Three polarized electrons on a sphere around a monopole

Three polarized electrons move on a continuous sphere of radius R = 5 bohr, pierced evenly by eight flux quanta (all Landau levels, no Zeeman term). In units of R and ħ²/mR², and with kinetic momenta π, H = Σ½πᵢ² + ΣV over three pairs, with V = 5/r along the chord r. E is the lowest level with L = 4.

Bounds are rounded outwards (lower ones down, upper ones up). Gaps come from the printed numbers.

Shells l = 4, 5, 6, 7, … have energies 2, 7, 13, 20, … This symmetry first occurs in the configuration (4)³, and has 1, 4, 4, 3, 2, 8, 3, … multiplets at kinetic energies 6, 11, 16, 17, 21, 22, 24, … So r ≤ 2 gives E ≥ 6 + 3 × 2.5 = 13.5.

In Legendre polynomials 1/r = ΣPₖ and r = 4/3 − (4/5)P₁ − (4/21)P₂ − (4/45)P₃ − (4/77)P₄ − … By exchange symmetry and angular momentum J, that state and the first of some other symmetries have these numbers of pairs.
pair | J | ⟨1/r⟩ = ⟨P₀⟩ + ⟨P₁⟩ + … | ⟨r⟩ | L = 4 | L = 5 | L = 6 | L = 1
(4)², antisymmetric | 1 | 1 − 19/25 + 119/275 − 49/275 + 7/143 + … = 228/425 | 3024/1615 | 11/30 | 13/15 | 0 | 0
(4)², antisymmetric | 3 | 1 − 14/25 + 334/3025 + 191/3025 − 73/1573 + … ≈ 0.57654 | 1.7568 | 686/495 | 14/55 | 4/11 | 14/9
(4)², antisymmetric | 5 | 1 − 1/5 − 133/605 + 49/605 + 581/20449 + … ≈ 0.67882 | 1.5269 | 5/18 | 10/13 | 25/13 | 13/9
(4)², antisymmetric | 7 | 1 + 8/25 − 392/3025 − 392/3025 − 784/20449 + … ≈ 1.0171 | 1.1157 | 32/33 | 476/429 | 102/143 | 0
For L = 4, first order is 6 + 5 × (0.1967 + 0.7990 + 0.1886 + 0.9863), so E ≤ 16.853. Bazley's V ≥ Π(ΠV⁻¹Π)⁻¹Π, with Π projecting on this configuration, puts 1/⟨r⟩ for ⟨1/r⟩, giving 6 + 5 × (0.1958 + 0.7889 + 0.1819 + 0.8691) ≈ 16.179, but the untouched levels start at 11, so only that much is proved.

Projecting V + c on all products under a kinetic cut leaves the others above cut − 3c. For example 1/(V + 12.5) ≈ 0.0595 − 0.0119P₁ − 0.00797P₂ − 0.00575P₃ − … Against Rayleigh–Ritz there, relative to the Coulomb shift 10.4:
cut | multiplets | c | lower | upper | gap | time
16 | 5 | 0 | 16.000 | 16.479 | 4.6% | 10 ms
22 | 14 | 1.8 | 16.395 | 16.426 | 0.30% | 30 ms
28 | 29 | 3.8 | 16.403 | 16.417 | 0.13% | 60 ms
40 | 66 | 7.8 | 16.4084 | 16.4130 | 0.044% | 0.26 s
54 | 136 | 12.5 | 16.4098 | 16.4120 | 0.021% | 1.7 s
At the last cut c = 0 would give 16.4081. Altogether 16.4098 ≤ E ≤ 16.4120. In the trial state's main configurations, the projected (and trial) state has weight 0.942 (0.941) in (4)³, 0.053 (0.054) in (4)²(5) and 0.004 (0.004) in (4)(5)², and its pairs average P₁ ≈ −0.313 (−0.313), P₂ ≈ −0.013 (−0.013) and P₃ ≈ 0.001 (0.001).

The same method encloses those other symmetries' lowest levels.
symmetry | first in | first order | lowest level | against E
L = 5 | (4)³ | 6 + 5 × (0.4649 + 0.1468 + 0.5222 + 1.1285) ≈ 17.312 | [16.8212, 16.8253] | 0.4092 to 0.4155 above
L = 6 | (4)³ | 6 + 5 × (0.2097 + 1.3054 + 0.7255) ≈ 17.203 | [16.7311, 16.7333] | 0.3191 to 0.3235 above
L = 1 | (4)³ | 6 + 5 × (0.8968 + 0.9805) ≈ 15.387 | [15.34166, 15.34197] | 1.06783 to 1.07034 below